Raising a lower bound one operator at a time: 4 electrons in 4 orbitals of thioformamide with its C–S bond stretched to 3.75 Å

Thioformamide (CH₃NS, SMILES NC=S), with its C–S bond stretched from 1.63 to 3.75 Å. It lies in the xy plane. Bond lengths in Å: N–C 1.34. We keep 4 electrons in 4 localized RHF/cc-pVDZ orbitals, and freeze the other 28. Filled in the mean field: 1 = sp(C), 2 = pz(S). Empty: 3 = πz*(N–C), 4 = p(S).

Let a_p and b_p remove an up and a down electron from orbital p, and E_pq = a_p†a_q + b_p†b_q. Then H = Σ h_pq E_pq + ½ Σ (pq|rs) (E_pq E_rs − δ_qr E_ps) is defined by these rounded integrals, with h_pq = h_qp and (pq|rs) = (qp|rs) = (rs|pq). Any others are set to zero. That can drop small repulsion integrals, apart from their mean field, which we add to h. With that and the rounding, this H is only a model of the active space. Energies are in millihartree.
h11 = −1347, h22 = −1162, h33 = −986, h44 = −1183, h14 = −5, h23 = 1
(11|11) = 615, (11|22) = 160, (11|33) = 496, (11|44) = 183, (22|22) = 473, (22|33) = 133, (22|44) = 419, (33|33) = 556, (33|44) = 148, (44|44) = 469
(13|13) = 58, (14|14) = 12, (24|24) = 26
(11|14) = 57, (11|23) = −2, (22|14) = −27, (22|23) = 3, (33|14) = 48, (33|23) = −2, (44|14) = −31, (44|23) = 3
(12|24) = −3, (13|34) = 7

E₀ is the lowest energy of this finite-basis H for 4 electrons with total spin 0. ⟨H⟩ is linear in the moments γ_pq = ⟨E_pq⟩ and Γ(pq|rs) = ⟨E_pq E_rs⟩ − δ_qr γ_ps, the spin-free one- and two-electron reduced density matrices (RDMs). As H is real, we can take the state to be real, with γ_pq = γ_qp and Γ(pq|rs) = Γ(rs|pq) = Γ(qp|sr). Minimizing ⟨H⟩ over all values of the moments that meet a chosen set of necessary conditions is a semidefinite program, and gives a lower bound (the variational 2-RDM method, or bootstrap).

Our operators are the excitations E_pq, the triplet excitations M_pq = √6 b_p†a_q, the singlet pairs S_pq = b_q a_p + b_p a_q, the triplet pairs T_pq = √6 a_q a_p, the hole pairs S† and T†, and c_p = √2 a_p and c†. The square roots only clear fractions. Averaging a state over all directions of its spin leaves γ and Γ unchanged, so we always do so, for trial states too. Then γ and Γ determine the averages of our operators' products. Normal ordering gives
⟨E_pq†E_rs⟩ = δ_pr γ_qs + Γ(qp|rs)
⟨M_pq†M_rs⟩ = 3δ_pr γ_qs − Γ(qp|rs) − 2Γ(qs|rp)
⟨S_pq†S_rs⟩ = Γ(pr|qs) + Γ(ps|qr)
⟨T_pq†T_rs⟩ = Γ(pr|qs) − Γ(ps|qr)
For holes, add 2δ_pq w_rs + 2δ_rs w_pq − δ_ps w_rq − δ_rq w_ps to each Γ(pq|rs), where w = δ − γ.

The N-representability conditions that we impose are:
- Sum rules, two for the number of electrons and one for the total spin: R = Σ γ_pp − 4, R_pq = Σ_r Γ(pq|rr) − 3γ_pq and V_pq = Σ_r Γ(pr|rq) are zero.
- Box bounds: 0 ≤ γ_pp ≤ 2, 0 ≤ Γ(pp|qq) ≤ 4, and any other γ is within ±1 and Γ within ±2.
- ⟨A†A⟩ ≥ 0 for each single operator A above.
- The square O†O has ⟨O†O⟩ ≥ 0 for every real combination O of the operators in a chosen basis, so that their moment matrix ⟨A†B⟩ is positive semidefinite. It has a block for each type of operator, and the constant 1 counts as type E. Complete blocks give the P (S, T), Q (S†, T†) and G (E, M) conditions.

This H is small enough to diagonalize, so we do that first. To make a trial state, we take the main kets of the exact lowest state, and optimize and round their amplitudes. This trial state, which we don't normalize, gives an upper bound. In its kets, pq creates the singlet pair a_p†b_q† + a_q†b_p†, and pp creates a_p†b_p†.
ψ = 100|11 22⟩ − 67|11 44⟩ − 10|22 33⟩ + 7|33 44⟩ − |14 33⟩
Its energy is U ≈ −3313.378, and its correlation energy, counted from its first ket, is 23. The orbitals hold 1.98, 1.38, 0.02 and 0.62 electrons. By the gap we mean U minus the lower bound, and by a gain or loss a rise or fall of the lower bound. We also solve with complete blocks beforehand, and use that bound and E₀ to judge our progress and decide when to stop.

We start with the operators that act only within orbitals {1, 3} or {2, 4}:
Complete blocks: c, c†
Block E: 1, E11, E13, E22, E24, E31, E33, E42, E44
Block M: M11, M13, M22, M24, M31, M33, M42, M44
Block S: all but S12, S14, S23 and S34
Block S†: all but S12†, S14†, S23† and S34†
Block T: T13, T24
Block T†: T13†, T24†
The bound is then −4085.

At each step we look for single operators or small groups that would rule out the current minimizer, and shortlist them, mainly by cheap estimates that use ψ. We try each candidate by solving again, and keep the one that raises the bound most per operator. Those that we show or work through are picked afterwards: the winner, and a sample that favours large gains and violations. Choices are made before rounding, and ties or very near ties are broken arbitrarily. Gains, losses and computed bounds follow from the rounded gaps, so a very small gain or loss shows as zero. Moments, matrix entries, weights and other diagnostics are each rounded from unrounded values, so they can disagree in the last digits, or show as zero when small. Numbers are computed in floating point unless they are called proved. Proved bounds are rounded outwards, and the windows between them come from the printed numbers, as do percentages. By the minimizer we mean the optimal moments, taken near their analytic centre if they aren't unique.

The dual solution is a certificate: it writes ⟨H⟩ as the bound plus nonnegative terms, such as weighted squares. A term's slack is its value in ψ, so the slacks add up to the gap and show where the bound, or ψ, falls short. In a tight certificate, an operator's square can therefore have a large weight only if the operator nearly annihilates ψ. A certificate's split into squares isn't unique, so squares that we quote in different places can come from different splits.

Step 1. The gap is 772. We try 33 candidates, and show 11.
Slack in each block or other part of the certificate, leaving out any that rounds to zero: box bounds 772.
Terms with most slack, taking at most one from each block: 106(2 + Γ(11|14)) has 213; 93(2 + Γ(14|33)) has 185; 70(2 − Γ(14|44)) has 139.
(a) The minimizer has Γ(11|14) = −2 (0.00 in ψ; coefficient 114 in ⟨H⟩, counting every term with this moment), γ11 = 1.97, γ14 = 0, γ44 = 0.62, Γ(11|11) = 1.97, Γ(11|44) = 1.19 and Γ(14|41) = −0.60. For O = S11† + S14†,
⟨O†O⟩ = [4 − 4γ11 + 2Γ(11|11)] + [2 − γ11 − γ44 + Γ(11|44) + Γ(14|41)] + 2[2Γ(11|14) − 2γ14] = 0.06 + 0.00 − 8.00 = −7.94, against 0.06 in ψ.
Adding S14† would constrain Γ(11|14), Γ(14|44), Γ(13|43) and Γ(12|42), whose box-bound terms have slack 213 + 139 + 28 + 12 = 392. It gains 389.
(b) The minimizer has Γ(14|33) = −2 (0.00 in ψ; coefficient 96 in ⟨H⟩), γ33 = 0.02 and Γ(33|33) = 0.02. For O = E14 + E33,
⟨O†O⟩ = [γ44 + Γ(14|41)] + [γ33 + Γ(33|33)] + 2Γ(14|33) = 0.02 + 0.04 − 4.00 = −3.94, against 0.04 in ψ.
Adding E14 would constrain Γ(11|14), Γ(14|33), Γ(14|44) and Γ(14|22), whose box-bound terms have slack 213 + 185 + 139 + 115 = 652. It gains 629.
(c) The minimizer has Γ(12|42) = 2 (0.00 in ψ; coefficient −6 in ⟨H⟩), γ22 = 1.38, Γ(12|21) = −1.37 and Γ(24|42) = 0.01. For O = E12 − 0.9 E24,
⟨O†O⟩ = [γ22 + Γ(12|21)] + 0.81[γ44 + Γ(24|42)] − 1.8Γ(12|42) = 0.01 + 0.51 − 3.60 = −3.08, against 0.51 in ψ.
Adding E12 would constrain Γ(12|24) and Γ(12|42), whose box-bound terms have slack 20 + 12 = 32. It gains 45. The new minimizer satisfies this square mainly by moving Γ(12|42) from 2 to 0.11.
Gains from other candidates: E41 → 538; M14 → 370; M34 → 58; M41 → 323; S14 → 251; S34 → 80; T34 → 0; T12† → 0.
We keep E14, which moves an electron from p(S) to sp(C). Since E14 puts an electron into the nearly full sp(C), it nearly annihilates ψ, and its square averages to only 0.0070 there. The new certificate has E14 in the square of E44 + 0.99 E22 − 0.35 E14 − 2.12 + …, with weight 253.

In tables, O combines the new operators, and perhaps some already in the basis, so that its square has a negative average at the minimizer.

Step 2. The gap is 142.8. We try 27 candidates, and show 7.
The off-diagonal moments that lower the minimizer's energy most, relative to ψ, are Γ(14|22) = 1.44 (0.00 in ψ; coefficient −54 in ⟨H⟩), Γ(14|44) = 0.71 (0.00 in ψ; coefficient −62 in ⟨H⟩), Γ(13|34) = −2 (0.00 in ψ; coefficient 14 in ⟨H⟩) and Γ(13|43) = −2 (−0.01 in ψ; coefficient 14 in ⟨H⟩).
The minimizer has Γ(13|34) = −2 (0.00 in ψ; coefficient 14 in ⟨H⟩) and γ14 = 0.85 (0.00 in ψ; coefficient −10 in ⟨H⟩). For A = S13† and B = S34†,
⟨A†A⟩ = 2 − γ11 − γ33 + Γ(11|33) + Γ(13|31) = 0.42
⟨A†B⟩ = −γ14 + Γ(13|34) + Γ(14|33) = −2.54, ⟨B†B⟩ = 2 − γ33 − γ44 + Γ(33|44) + Γ(34|43) = 1.31
So O = A + 0.8B has ⟨O†O⟩ = −2.8, against 0.87 in ψ.
Adding S34† would constrain Γ(13|34) and Γ(23|44), whose box-bound terms have slack 40 + 13 = 53. It gains 35.6.
Other candidates:
add | O | ⟨O†O⟩ | in ψ | gain
E43 | E13 + E43 | −3.9 | 0.04 | 65.0
M14 | M14 + M22 | −7.3 | 0.02 | 58.4
M23 | M22 − M23 | −12 | <0.1 | 19.4
S34 | S34 + 0.9 S24 | −3.1 | 0.01 | 33.0
S14† | S22† − 0.9 S14† | −6.0 | 1.2 | 60.2
T12† | T24† − 0.9 T12† | −3.8 | 0.02 | 43.0
We keep E43, which moves an electron from πz*(N–C) to p(S). Since E43 takes an electron from the nearly empty πz*(N–C), it nearly annihilates ψ, and its square averages to only 0.014 there. The new certificate has E43 in the square of E43 + 0.45 E13 + 0.32 E31, with weight 22, and its cross terms with E43 supply all of the coefficient 14 of Γ(13|43) in ⟨H⟩.

Step 3. The gap is 77.8. We try 25 candidates, and show 9.
Slack by part: box bounds 52, E 12, S 1, S† 3, c† 10.
Terms with most slack: 6.7(2 + Γ(22|23)) has 13; 6.7(2 + Γ(23|44)) has 13.
The minimizer has Γ(22|23) = −2 (0.00 in ψ; coefficient 6 in ⟨H⟩), γ22 = 1.74, γ23 = 0, γ33 = 0.14, Γ(22|22) = 1.64, Γ(22|33) = 0.17 and Γ(23|32) = 0.01. For O = S22† + S23†,
⟨O†O⟩ = [4 − 4γ22 + 2Γ(22|22)] + [2 − γ22 − γ33 + Γ(22|33) + Γ(23|32)] + 2[2Γ(22|23) − 2γ23] = 0.32 + 0.30 − 8.00 = −7.38, against 1.9 in ψ.
Adding S23† would constrain Γ(22|23) and Γ(23|33), whose box-bound terms have slack 13 + 7 = 20. It gains 19.4.
Other candidates:
add | O | ⟨O†O⟩ | in ψ | gain
E21 | E21 − 0.8 E42 | −2.1 | 1.5 | 8.3
E23 | E23 − 0.8 E33 + 0.6 E44 | −5.3 | 0.47 | 39.0
M23 | M22 − M23 | −12 | <0.1 | 20.1
M32 | M22 − 0.7 M32 | −5.7 | 2.0 | 16.4
S23 | S23 − S33 | −7.8 | 0.05 | 17.3
S14† | S22† − 0.9 S14† | −6.0 | 1.2 | 36.0
S34† | S24† + 0.7 S34† | −2.1 | 0.67 | 9.0
T12† | T12† − 0.8 T13† | −2.1 | 0.02 | 6.7
We keep E23, which moves an electron from πz*(N–C) to pz(S).

Step 4. The gap is 38.8. We try 25 candidates.
As a check, we then solve for each operator not yet in block E, with these gains: E12 → 10.0; E21 → 8.2; E32 → 0.5; E34 → 1.0; E41 → 18.9.
And for each not yet in block M: M12 → 10.3; M14 → 20.0; M21 → 10.3; M23 → 0.1; M32 → 0.0; M34 → 0.3; M41 → 0.0; M43 → 5.5.
And for each not yet in block S: S12 → 0.2; S14 → 18.0; S23 → 0.0; S34 → 5.1.
And for each not yet in block S†: S12† → 0.0; S14† → 37.0; S23† → 0.0; S34† → 0.3.
And for each not yet in block T: T12 → 0.1; T14 → 0.0; T23 → 0.0; T34 → 0.7.
And for each not yet in block T†: T12† → 0.7; T14† → 0.0; T23† → 0.0; T34† → 0.1.
The best of these is also the best of our candidates. We keep S14†, which puts a singlet pair into sp(C) and p(S).

If a square averages to −v at the minimizer, forcing it up to zero should raise the bound by about kv²/2, where k is its stiffness. A new operator often gains more than that, since it allows other squares too. One extra solve gives the stiffness of every square: 1/k = gᵀ(∇²Φ)⁻¹g, where g is the gradient of that average with respect to the independent moments, and Φ = −μ Σ log det is the interior-point solver's barrier, summed over the blocks and scalar inequalities, at the central path's point with μ = gap/200. These estimates can be a poor guide, so we leave them out at steps where box bounds account for much of the gap, and out of a step's table, or its set of worked examples, if that has an estimate far above the gap.

Step 5. The gap is 1.839. We try 21 candidates, and show 8.
(a) The minimizer has Γ(14|33) = −0.026 (−0.002 in ψ; coefficient 96 in ⟨H⟩), Γ(13|34) = 0.019 (0.001 in ψ; coefficient 14 in ⟨H⟩), Γ(11|33) = 0.000, Γ(13|31) = 0.000, Γ(33|44) = 0.03 and Γ(34|43) = −0.01. For O = T13 − 0.7 T34,
⟨O†O⟩ = [Γ(11|33) − Γ(13|31)] + 0.49[Γ(33|44) − Γ(34|43)] − 1.4[Γ(13|34) − Γ(14|33)] = 0.000 + 0.020 − 0.063 = −0.043, against 0.0064 in ψ.
Adding T34 would give the enlarged matrix the lowest eigenvalue −0.034, whose eigenvector's square has stiffness 12, which suggests a gain of 0.007. It gains 0.314.
(b) The minimizer has Γ(13|43) = −0.20 (−0.01 in ψ; coefficient 14 in ⟨H⟩), Γ(11|44) = 1.19, Γ(14|41) = −0.58 and Γ(33|33) = 0.02. For O = S33 + 0.5 S14,
⟨O†O⟩ = 2Γ(33|33) + 0.25[Γ(11|44) + Γ(14|41)] + 2Γ(13|43) = 0.040 + 0.153 − 0.400 = −0.207, against 0.18 in ψ.
Adding S14 would give eigenvalue −0.18 and stiffness 21, so we expect 0.34. It gains 0.739.
(c) The minimizer has Γ(13|43) = −0.196 (−0.01 in ψ; coefficient 14 in ⟨H⟩), γ33 = 0.027 and γ44 = 0.61. For O = M13 − 0.3 M34,
⟨O†O⟩ = [3γ33 − 2Γ(11|33) − Γ(13|31)] + 0.09[3γ44 − 2Γ(33|44) − Γ(34|43)] + 1.8Γ(13|43) = 0.081 + 0.160 − 0.353 = −0.112, against 0.21 in ψ.
Adding M34 would give eigenvalue −0.16 and stiffness 18, so we expect 0.23. It gains 0.406.
Gains from other candidates: E34 → 0.430; M23 → 0.018; M43 → 0.212; S23 → 0.004; T12† → 0.314.
We keep S14, which takes a singlet pair from sp(C) and p(S).

Step 6. The gap is 1.100. We try 18 candidates, and show 6.
Terms with most slack: the square of S11† + 0.14 S14† + 0.12 S33† + … with weight 76 has 0.44; the square of E22 + E44 − 0.32 E14 − 1.99 + … with weight 189 has 0.24; the square of M43 with weight 2.8 has 0.12.
The minimizer has Γ(23|33) = −0.044 (0.00 in ψ; coefficient −4 in ⟨H⟩), γ33 = 0.033, Γ(22|33) = 0.01, Γ(23|32) = 0.00 and Γ(33|33) = 0.028. For O = M33 − 0.8 M23,
⟨O†O⟩ = [3γ33 − 3Γ(33|33)] + 0.64[3γ33 − 2Γ(22|33) − Γ(23|32)] + 4.8Γ(23|33) = 0.015 + 0.051 − 0.211 = −0.145, against 0.013 in ψ.
Adding M23 would give eigenvalue −0.14 and stiffness 0.61, so we expect 0.006. It gains 0.044.
Other candidates:
add | lowest eigenvector of the enlarged matrix | eigenvalue −v | eigenvector's square in ψ | k | kv²/2 | gain
E41 | 0.5 E33 − 0.5 E44 − 0.5 E22 + 0.05 E41 + … | −0.0041 | 0.0046 | 1200 | 0.010 | 0.106
M14 | 0.6 M44 + 0.6 M14 − 0.5 M22 − 0.09 M33 + … | −0.14 | 0.010 | 0.91 | 0.009 | 0.011
S34 | 0.7 S24 + 0.6 S34 + 0.4 S13 | −0.028 | 0.0022 | 1.1 | <0.001 | 0.257
S12† | 0.8 S24† + 0.6 S12† − 0.3 S13† | −0.070 | 0.0033 | 2.4 | 0.006 | 0.013
S23† | 0.8 S22† + 0.5 S44† − 0.1 S23† − 0.1 S11† + … | −0.011 | 0.012 | 0.67 | <0.001 | 0.001
We keep S34, which takes a singlet pair from πz*(N–C) and p(S).

With 6 operators added, the bound is −3314.221 and the gap is 0.843. We stop here, because little is left to gain in this way.

To judge what completing one block would gain, we can add up kv²/2 over the negative eigenvectors that it would have at the last minimizer:
block | lowest eigenvalue | Σ kv²/2 | gain
E | −0.066 | 0.002 | 0.060
M | −0.21 | 0.025 | 0.085
S | −0.076 | 0.001 | 0.030
S† | −0.12 | 0.011 | 0.034
T | −0.0028 | <0.001 | 0.036
T† | −0.0028 | <0.001 | 0.036
Completing every block, which gives all of P, Q and G, would leave a gap of 0.705. Adding the T1 and T2 conditions as well, ⟨O†O + OO†⟩ ≥ 0 for every cubic O, would leave 0.097.

To see which of the first 5 choices still matter, we take each out of the final basis in turn:
operators | gain when added | loss if removed now
E14 | 629 | 178.6
E43 | 65.0 | 0.035
E23 | 39.0 | 25.21
S14† | 37.0 | 16.97
S14 | 0.739 | 0.922

A cheaper search takes the candidate with the highest score per operator at each step, without trying the others. Let −v be the lowest eigenvalue that the candidate's block would have at the minimizer, and s the average in ψ of that eigenvector's square. To offset the factors √6, we divide the violations in blocks M, T and T† by 3 before comparing them. From the same start, each score picks up to 6 operators, and stops sooner if it finds no candidate that fits. These are its picks, and the gap after each:
By the violation v: S14† → 383; S23 → 365; S34 → 284.7; E23 → 262.9; E14 → 1.945; S14 → 0.857.
By the relative violation v/(v + s): S34 → 692; E14 → 109.8; M23 → 82.3; T34 → 67.0; S12† → 66.8; M14 → 47.4.
By their product v²/(v + s): S14† → 383; S23 → 365; S34 → 284.7; E23 → 262.9; E14 → 1.945; S14 → 0.857.
The search above left 0.843 after 6 operators.

For a proof in whole numbers, we take the conditions that we chose, and leave out operators or split blocks wherever that loses little. We then search for whole numbers near their sum-of-squares certificate for 100⟨H⟩, by lattice reduction and simulated annealing, having found nothing good enough for 20⟨H⟩ or 40⟨H⟩. Each Gram matrix Z below is given by its lower triangle. It is positive semidefinite, since in Gaussian elimination every pivot is positive, and so Σ Z_AB ⟨A†B⟩ ≥ 0.

1: 83805
E44: −42140 21192
E22: −41953 21095 21002
E14: 10752 −5410 −5382 1406
E33: 5344 −2692 −2675 721 404
E23: −1000 500 500 −86 0 100
Pivots: 83805, 2.6, 0.16, 22, 15, 10

E43: 822
E13: −397 389
E31: −48 48 6
Pivots: 822, 197, 0.07

S33: 4774
S11: 543 62
S14: 185 21 8
S44: −35 −4 −1 2
Pivots: 4774, 0.24, 0.82, 1.6

S13: 10437
S34: 1397 187
Pivots: 10437, 0.01

S11†: 7654
S22†: 0 983
S14†: 1638 −150 695
S44†: 304 650 −35 442
S33†: 883 0 189 35 102
Pivots: 7654, 983, 322, 0.12, 0.09

S24†: 120
S13†: 43 67
Pivots: 120, 52

T24†: 1607
T13†: −43 3
Pivots: 1607, 1.8

Sum rules: −49871 R + 17816 R11 + 5364 R14 − 1816 R22 − 400 R23 + 20216 R33 − 219 R44 − 2498 V11 − 600 V14 + 2498 V22 − 2598 V33 + 1589 V44
Subtract the averages of all these from 100⟨H⟩. For example, these coefficients of 100⟨H⟩ split as follows:
Γ(13|13): 5800 = 96 (E) + 2172 (S) + 3532 (S†)
Γ(13|34): 1400 = −794 (E) + 2794 (S) − 600 (sum rules)
Γ(13|43): 1400 = −96 (E) + 740 (S) + 756 (S†)
Γ(14|33): 9600 = 1442 (E) + 2794 (S) + 5364 (sum rules)
Γ(14|41): 1200 = 1406 (E) + 8 (S) + 695 (S†) − 909 (sum rules)
Γ(14|44): −6200 = −10820 (E) − 4 (S) − 140 (S†) + 4764 (sum rules)
Γ(24|24): 2600 = 2600 (S†)
The remainder is −331437 + 1061Γ(11|33) + 250Γ(22|33) + 18Γ(22|44) + 26Γ(33|33), which by the box bounds is at least −331437.
So E₀ ≥ −331437/100. The computed bound was −3314.221, so this shorter proof gives up 0.149.

With the trial state, we have proved −3314.370 ≤ E₀ ≤ −3313.377, a window of 0.993, or 4.3% of ψ's correlation energy. Our earlier diagonalization gave E₀ ≈ −3313.475, so the lower bound is off by 0.895 and the upper by 0.098.